Charge transfer with five strictly correlated electrons on 10 sites of a face-centred cubic lattice

A finite lattice model has five electrons, at most one per site. With coordinates in units of 1/√2, the sites are A (1,0,0), B (2,1,0), C (1,2,0), D (2,3,0), E (1,1,1), F (0,2,1), G (2,2,1), H (1,3,1), J (2,1,2), K (1,2,2). The Coulomb pair energy 100/r is rounded to w = 100, 71, 58, 50, 45 at squared distances r² = 1, 2, 3, 4, 5. For 0 ≤ x ≤ 0.85 the mean occupations are ρ = A 1 − x, B 0.05 + x, C 0.2, D 0.95 − x, E 0.15 + x, F 0.35, G 0.7, H 0.65, J 0.5, K 0.45. A plan is a mixture of configurations (lists of occupied sites) with these means, and V(x) is the least mean repulsion of any plan.

The pair energies are
    B   C   D   E   F   G   H   J   K
A 100  71  45 100  58  58  45  58  50
B     100  71 100  58 100  58  71  58
C         100 100 100 100 100  58  71
D              58  58 100 100  50  58
E                 100 100  71 100 100
F                      71 100  58 100
G                         100 100 100
H                              58 100
J                                 100

Lower bounds. For a potential u on the sites, let c be the least of repulsion minus summed u over the 252 configurations. Averaging over a plan gives V(x) ≥ c + Σ u_i ρ_i(x), a line of slope u_B + u_E − u_A − u_D. Each u below is optimal at the stated x, and a configuration that attains c is in brackets.
1. At x = 0, u = (0, 47, 89, 55, 89, 34, 118, 92, 26, 68) has c = 685 − 262 = 423 (ABDHK) and Σuρ = 283.65 + 81x, so V ≥ 706.65 + 81x.
2. At x = 0.85, u = (24, 103, 92, 0, 158, 50, 134, 50, 50, 79) has c = 832 − 469 = 363 (ABEGH) and Σuρ = 275.6 + 237x, so V ≥ 638.6 + 237x.
3. Lines 1 and 2 cross at x ≈ 0.44, where u = (0, 68, 84, 8, 118, 42, 121, 58, 34, 71) has c = 753 − 302 = 451 (ABFGK) and Σuρ = 231.55 + 178x, so V ≥ 682.55 + 178x.
4. Lines 1 and 3 cross at x ≈ 0.25, where u = (0, 47, 68, 34, 97, 26, 126, 84, 34, 76) has c = 769 − 333 = 436 (ABGHK) and Σuρ = 265.9 + 110x, so V ≥ 701.9 + 110x.
5. Lines 2 and 3 cross at x ≈ 0.74, where u = (5, 73, 81, 0, 128, 39, 123, 50, 39, 68) has c = 753 − 308 = 445 (ABFGK) and Σuρ = 226.4 + 196x, so V ≥ 671.4 + 196x.
6. Lines 1 and 4 cross at x ≈ 0.16, where u = (0, 47, 68, 34, 89, 26, 118, 84, 26, 68) has c = 685 − 233 = 452 (ABDHK) and Σuρ = 251.5 + 102x, so V ≥ 703.5 + 102x.
7. Lines 3 and 4 cross at x ≈ 0.28, where u = (0, 47, 68, 5, 97, 26, 97, 55, 5, 47) has c = 748 − 225 = 523 (ABFGH) and Σuρ = 171.65 + 139x, so V ≥ 694.65 + 139x.
8. Lines 3 and 5 cross at x ≈ 0.62, where u = (3, 68, 79, 0, 121, 37, 118, 53, 34, 66) has c = 753 − 292 = 461 (ABFGK) and Σuρ = 217.05 + 186x, so V ≥ 678.05 + 186x.
9. Lines 3 and 7 cross at x ≈ 0.31, where u = (0, 60, 76, 0, 110, 34, 105, 50, 18, 55) has c = 748 − 249 = 499 (ABFGH) and Σuρ = 186.35 + 170x, so V ≥ 685.35 + 170x.
10. Lines 3 and 8 cross at x ≈ 0.56, where u = (0, 65, 81, 2, 118, 39, 115, 55, 31, 68) has c = 753 − 287 = 466 (ABFGK) and Σuρ = 215.05 + 181x, so V ≥ 681.05 + 181x.
11. Lines 5 and 8 cross at x ≈ 0.67, where u = (3, 71, 79, 0, 124, 37, 121, 50, 37, 66) has c = 753 − 298 = 455 (ABFGK) and Σuρ = 219.3 + 192x, so V ≥ 674.3 + 192x.

Upper bounds. At both ends, and wherever the highest line changes, a plan attains it:
x = 0: 0.2 ADFGJ + 0.15 ACDGK + 0.15 ADEGH + 0.15 ADFHJ + 0.15 ADGHK + 0.1 ADHJK + 0.05 ABDHK + 0.05 ACGHJ costs 0.2·656 + 0.15·753 + 0.15·777 + 0.15·630 + 0.15·756 + 0.1·664 + 0.05·685 + 0.05·748 = 706.65.
Lines 1 and 6, x = 3.15/21 = 0.15: 0.3 ADFGJ + 0.2 ACGHJ + 0.15 BDEHK + 0.1 ADEHK + 0.1 ADGHK + 0.05 ABDHK + 0.05 ADEGH + 0.05 ADFGK costs 0.3·656 + 0.2·748 + 0.15·774 + 0.1·727 + 0.1·756 + 0.05·685 + 0.05·777 + 0.05·698 = 718.8.
Lines 6 and 4, x = 1.6/8 = 0.2: 0.3 ADFGJ + 0.2 ACGHJ + 0.2 BDEHK + 0.1 ADEHK + 0.05 ABGHK + 0.05 ADEGH + 0.05 ADFGK + 0.05 ADGHK costs 0.3·656 + 0.2·748 + 0.2·774 + 0.1·727 + 0.05·769 + 0.05·777 + 0.05·698 + 0.05·756 = 723.9.
Lines 4 and 7, x = 7.25/29 = 0.25: 0.25 ADFGJ + 0.25 BDEHK + 0.2 ACGHJ + 0.05 ABGHK + 0.05 ADEGH + 0.05 ADEGK + 0.05 ADEHK + 0.05 ADFGK + 0.05 AFGHJ costs 0.25·656 + 0.25·774 + 0.2·748 + 0.05·769 + 0.05·777 + 0.05·769 + 0.05·727 + 0.05·698 + 0.05·706 = 729.4.
Lines 7 and 9, x = 9.3/31 = 0.3: 0.3 BDEHK + 0.2 ACGHJ + 0.2 ADFGJ + 0.1 ADEGK + 0.1 AFGHJ + 0.05 ABGHK + 0.05 ADEFG costs 0.3·774 + 0.2·748 + 0.2·656 + 0.1·769 + 0.1·706 + 0.05·769 + 0.05·748 = 736.35.
Lines 9 and 3, x = 2.8/8 = 0.35: 0.25 BDEHK + 0.2 ACGHJ + 0.15 ADEGK + 0.15 ADFGJ + 0.1 AFGHJ + 0.05 ABFGK + 0.05 BDEHJ + 0.05 BEFGH costs 0.25·774 + 0.2·748 + 0.15·769 + 0.15·656 + 0.1·706 + 0.05·753 + 0.05·737 + 0.05·858 = 744.85.
Lines 3 and 10, x = 1.5/3 = 0.5: 0.2 BDEHJ + 0.15 ACFGJ + 0.15 ADEGK + 0.15 BEGHK + 0.1 AFGHJ + 0.1 BDEHK + 0.05 ABFGK + 0.05 ACGHJ + 0.05 BEFGH costs 0.2·737 + 0.15·732 + 0.15·769 + 0.15·887 + 0.1·706 + 0.1·774 + 0.05·753 + 0.05·748 + 0.05·858 = 771.55.
Lines 10 and 8, x = 3/5 = 0.6: 0.25 BEGHK + 0.2 BDEHJ + 0.15 ACFGJ + 0.15 ADEGK + 0.1 BEFHJ + 0.05 ABFGK + 0.05 ACGHJ + 0.05 BEFGH costs 0.25·887 + 0.2·737 + 0.15·732 + 0.15·769 + 0.1·774 + 0.05·753 + 0.05·748 + 0.05·858 = 789.65.
Lines 8 and 11, x = 3.75/6 = 0.625: 0.275 BEGHK + 0.2 BDEHJ + 0.175 ACFGJ + 0.125 ADEGK + 0.075 BEFHJ + 0.05 ABFGK + 0.05 BEFGH + 0.025 AEGHJ + 0.025 BCEHJ costs 0.275·887 + 0.2·737 + 0.175·732 + 0.125·769 + 0.075·774 + 0.05·753 + 0.05·858 + 0.025·790 + 0.025·816 = 794.3.
Lines 11 and 5, x = 2.9/4 = 0.725: 0.25 BEGHK + 0.15 ADEGK + 0.125 BCEHJ + 0.125 BEGHJ + 0.1 BEFHJ + 0.075 ACFGJ + 0.075 BDEFJ + 0.05 ABFGK + 0.05 BEFGH costs 0.25·887 + 0.15·769 + 0.125·816 + 0.125·858 + 0.1·774 + 0.075·732 + 0.075·724 + 0.05·753 + 0.05·858 = 813.5.
Lines 5 and 2, x = 32.8/41 = 0.8: 0.25 BEGHK + 0.2 BEGHJ + 0.15 ACEGK + 0.15 BDEFJ + 0.1 BEFHJ + 0.05 ABFGK + 0.05 BCEHJ + 0.05 BEFGH costs 0.25·887 + 0.2·858 + 0.15·850 + 0.15·724 + 0.1·774 + 0.05·753 + 0.05·816 + 0.05·858 = 828.2.
x = 0.85: 0.2 BEGHJ + 0.2 BEGHK + 0.15 BEFGK + 0.1 ACEGK + 0.1 BCEHJ + 0.1 BDEFJ + 0.1 BEFHJ + 0.05 ABEGH costs 0.2·858 + 0.2·887 + 0.15·887 + 0.1·850 + 0.1·816 + 0.1·724 + 0.1·774 + 0.05·832 = 840.05.
Mixing neighbouring plans attains it in between, so V is exact throughout. Its greatest sag below its end-to-end chord is 17.38, and relative to that the largest gap was 105% with 2 lines, 14% with 3, 13% with 4, 5.8% with 5 or 6, 2.6% with 7, 1.8% with 8 and 1.4% with 9 or 10.

At a kink two potentials are optimal, so their difference stops a combination of counts n from fluctuating:
x | slope | in every optimal plan
0.15 | 81 → 102 | 21n(CD) + 8n(FH) = 29
0.2 | 102 → 110 | n(EGJK) = 2
0.25 | 110 → 139 | n(ABCEF) = 2
0.3 | 139 → 170 | 5n(BEJ) − 8n(A) − 13n(DH) = −16, and also n(ADH) = 2
0.35 | 170 → 178 | n(GJK) − n(A) = 1
0.5 | 178 → 181 | n(AE) − n(DG) = 0
0.6 | 181 → 186 | n(ABEGJ) = 3
0.625 | 186 → 192 | n(BEGJ) − n(H) = 2
0.725 | 192 → 196 | n(E) − n(DH) = 0
0.8 | 196 → 237 | 19n(BE) + 8n(A) − 11n(DH) = 27, and also n(ABE) = 2
For any bias b between 196 and 237, V(x) − bx is least at x = 0.8.